Do the charges −1, −0.95 and 3/2 bind at masses 1, 1/4 and 1/2?

In the 3D continuum (ħ = 1), three particles with masses 1, 1/4 and 1/2 and charges −1, −0.95 and 3/2 have
H = p₁²/2 + 2p₂² + p₃² + 0.95/r₁₂ − 3/(2r₁₃) − 1.425/r₂₃.
E is the bottom of the spectrum at zero total momentum.

Final and intermediate bounds are rounded outwards (lower ones down, upper ones up), with their coefficients rounded in the safe direction. Percentages come from the printed numbers.

1. The threshold. The atom 13 has reduced mass 1/3 and energy −3/8 and the atom 23 has reduced mass 1/6 and energy −0.16921875, so binding means E < −3/8. Far away, particle 2 feels −0.475/r, which guarantees some binding but not how much.

2. One exponential. Any state's mean energy bounds E from above. Put r₁₂ = x + y, r₁₃ = x + z, r₂₃ = y + z, with volume r₁₂r₁₃r₂₃ dx dy dz. For the weight exp(−αx − βy − γz), let Π = αβγ. In units of 1/Π³, the overlap (the integral of 1) is 2(α + β + γ)(αβ + αγ + βγ) − 4Π, and the integral of 1/r₁₂ is 2α²β² + (α + β + γ)Π. By parts, ψ = e^(−F) has ⟨p²⟩ = ⟨∇²F⟩/2. Between two exponentials with exponents a, b and a′, b′ at a particle, its p² gives (a + b)(a′ + b′) − (ab′ + a′b)(1 − cos θ), with θ the angle there, and the integral of 1 − cos θ₁ is 4α²(β + γ). Take ψ = exp(−r₁₂/2 − 13r₁₃/2 − r₂₃).
ψ² has (α, β, γ) = (14, 3, 15), Π = 630 and overlap 2·32·297 − 4·630 = 16488. 1/r₁₂ gives 2·42² + 20160 = 23688, 1/r₁₃ gives 2·210² + 20160 = 108360 and 1/r₂₃ gives 2·45² + 20160 = 24210.
Then p₁² gives (1/2)·23688 + (13/2)·108360 = 716184, p₂² gives (1/2)·23688 + 24210 = 36054 and p₃² gives (13/2)·108360 + 24210 = 728550. The kinetic energy is (1/2)·716184 + 2·36054 + 728550 = 1158750 and the net attraction is −0.95·23688 + (3/2)·108360 + 1.425·24210 = 174535.65.
Multiplying the exponents by λ gives ⟨H⟩ ≤ 70.2784λ² − 10.5856λ. At λ ≈ 0.07531, E ≤ −10.5856²/(4·70.2784) ≤ −0.39861. That is 6.3% below −3/8.

3. Two exponentials. Take ψ = φ + χ/2, with φ = exp(−r₁₂ − 10r₁₃ − r₂₃) and χ = exp(2r₁₂ − 8r₁₃ − 8r₂₃).
φ² has (α, β, γ) = (22, 4, 22), Π = 1936 and overlap 2·48·660 − 4·1936 = 55616. 1/r₁₂ gives 2·88² + 92928 = 108416, 1/r₁₃ gives 2·484² + 92928 = 561440 and 1/r₂₃ gives 2·88² + 92928 = 108416.
Then p₁² gives 108416 + 10·561440 = 5722816, p₂² gives 108416 + 108416 = 216832 and p₃² gives 10·561440 + 108416 = 5722816. The kinetic energy is (1/2)·5722816 + 2·216832 + 5722816 = 9017888 and the net attraction is −0.95·108416 + (3/2)·561440 + 1.425·108416 = 893657.6.
φχ has (α, β, γ) = (17, 8, 27), Π = 3672 and overlap 2·52·811 − 4·3672 = 69656. 1/r₁₂ gives 2·136² + 190944 = 227936, 1/r₁₃ gives 2·459² + 190944 = 612306 and 1/r₂₃ gives 2·216² + 190944 = 284256. The three 1 − cos θ give 40460, 11264 and 72900.
Then p₁² gives 66·69656 + 12·40460 = 5082816, p₂² gives 12·69656 − 6·11264 = 768288 and p₃² gives 176·69656 − 88·72900 = 5844256. The kinetic energy is (1/2)·5082816 + 2·768288 + 5844256 = 9922240 and the net attraction is −0.95·227936 + (3/2)·612306 + 1.425·284256 = 1106984.6.
χ² has (α, β, γ) = (12, 12, 32), Π = 4608 and overlap 2·56·912 − 4·4608 = 83712. 1/r₁₂ gives 2·144² + 258048 = 299520, 1/r₁₃ gives 2·384² + 258048 = 552960 and 1/r₂₃ gives 2·384² + 258048 = 552960.
Then p₁² gives −2·299520 + 8·552960 = 3824640, p₂² gives −2·299520 + 8·552960 = 3824640 and p₃² gives 8·552960 + 8·552960 = 8847360. The kinetic energy is (1/2)·3824640 + 2·3824640 + 8847360 = 18408960 and the net attraction is −0.95·299520 + (3/2)·552960 + 1.425·552960 = 1332864.
Relative to φ², the other two have the weights (242/459)³ ≈ 0.1465575 and (1/4)·(121/288)³ ≈ 0.01854038. The sums are about 67376.66 for the norm, 10813380 for the kinetic energy and 1080606 for the attraction.
Multiplying the exponents by λ gives ⟨H⟩ ≤ 160.492λ² − 16.0382λ. At λ ≈ 0.04997, E ≤ −16.0382²/(4·160.492) ≤ −0.40068.

Result: E ≤ −0.40068. The system is bound by at least 0.40068 − 3/8 = 0.02568, or about 6.8% of the atom's binding energy. A large basis gives −0.40256 (uncertified), so the proof finds about 93% of the binding.
Step 3's state has ⟨1/r₁₂⟩ ≤ 0.110, ⟨1/r₁₃⟩ ≈ 0.491 and ⟨1/r₂₃⟩ ≈ 0.119. So it stays below −3/8 while the coefficient of 1/r₁₂ is under 0.95 + 0.02568/0.110 ≥ 1.18.

Second case. Three particles with masses 1, 1/4 and 1/2 and charges −1, −3/2 and 3/2 have
H = p₁²/2 + 2p₂² + p₃² + 3/(2r₁₂) − 3/(2r₁₃) − 9/(4r₂₃).

1. The threshold. The atom 13 has reduced mass 1/3 and energy −3/8 and the atom 23 has reduced mass 1/6 and energy −27/64, so binding means E < −27/64 ≈ −0.42187.

2. One exponential. Take ψ = exp(−r₁₃ − r₂₃/2).
ψ² has (α, β, γ) = (2, 1, 3), Π = 6 and overlap 2·6·11 − 4·6 = 108. 1/r₁₂ gives 2·2² + 36 = 44, 1/r₁₃ gives 2·6² + 36 = 108 and 1/r₂₃ gives 2·3² + 36 = 54.
Then p₁² gives 108, p₂² gives (1/2)·54 = 27 and p₃² gives 108 + (1/2)·54 = 135. The kinetic energy is (1/2)·108 + 2·27 + 135 = 243 and the net attraction is −(3/2)·44 + (3/2)·108 + (9/4)·54 = 435/2.
Multiplying the exponents by λ gives ⟨H⟩ ≤ 2.25λ² − 2.01388λ. At λ ≈ 0.4475, E ≤ −2.01388²/(4·2.25) ≤ −0.45063. That is 6.8% below −27/64.

3. Two exponentials. Take ψ = φ + 2χ/3, with φ = exp(−10r₁₃ − 3r₂₃) and χ = exp(−4r₁₃ − 8r₂₃).
φ² has (α, β, γ) = (20, 6, 26), Π = 3120 and overlap 2·52·796 − 4·3120 = 70304. 1/r₁₂ gives 2·120² + 162240 = 191040, 1/r₁₃ gives 2·520² + 162240 = 703040 and 1/r₂₃ gives 2·156² + 162240 = 210912.
Then p₁² gives 10·703040 = 7030400, p₂² gives 3·210912 = 632736 and p₃² gives 10·703040 + 3·210912 = 7663136. The kinetic energy is (1/2)·7030400 + 2·632736 + 7663136 = 12443808 and the net attraction is −(3/2)·191040 + (3/2)·703040 + (9/4)·210912 = 1242552.
φχ has (α, β, γ) = (14, 11, 25), Π = 3850 and overlap 2·50·779 − 4·3850 = 62500. 1/r₁₂ gives 2·154² + 192500 = 239932, 1/r₁₃ gives 2·350² + 192500 = 437500 and 1/r₂₃ gives 2·275² + 192500 = 343750. The three 1 − cos θ give 28224, 18876 and 62500.
Then p₁² gives 40·62500 = 2500000, p₂² gives 24·62500 = 1500000 and p₃² gives 156·62500 − 92·62500 = 4000000. The kinetic energy is (1/2)·2500000 + 2·1500000 + 4000000 = 8250000 and the net attraction is −(3/2)·239932 + (3/2)·437500 + (9/4)·343750 = 2139579/2.
χ² has (α, β, γ) = (8, 16, 24), Π = 3072 and overlap 2·48·704 − 4·3072 = 55296. 1/r₁₂ gives 2·128² + 147456 = 180224, 1/r₁₃ gives 2·192² + 147456 = 221184 and 1/r₂₃ gives 2·384² + 147456 = 442368.
Then p₁² gives 4·221184 = 884736, p₂² gives 8·442368 = 3538944 and p₃² gives 4·221184 + 8·442368 = 4423680. The kinetic energy is (1/2)·884736 + 2·3538944 + 4423680 = 11943936 and the net attraction is −(3/2)·180224 + (3/2)·221184 + (9/4)·442368 = 1056768.
Relative to φ², the other two have the weights (4/3)·(312/385)³ ≈ 0.7096110 and (4/9)·(65/64)³ ≈ 0.4656050. The sums are about 140401 for the norm, 23859300 for the kinetic energy and 2493720 for the attraction.
Multiplying the exponents by λ gives ⟨H⟩ ≤ 169.937λ² − 17.7614λ. At λ ≈ 0.05226, E ≤ −17.7614²/(4·169.937) ≤ −0.46409.

Result: E ≤ −0.46409. The system is bound by at least 0.46409 − 27/64 ≥ 0.04221, or about 10.0% of the atom's binding energy. A large basis gives −0.47317 (uncertified), so the proof finds about 82% of the binding.
Step 3's state has ⟨1/r₁₂⟩ ≤ 0.166, ⟨1/r₁₃⟩ ≈ 0.416 and ⟨1/r₂₃⟩ ≈ 0.246. So it stays below −27/64 while the coefficient of 1/r₁₂ is under 3/2 + 0.04221/0.166 ≥ 1.75.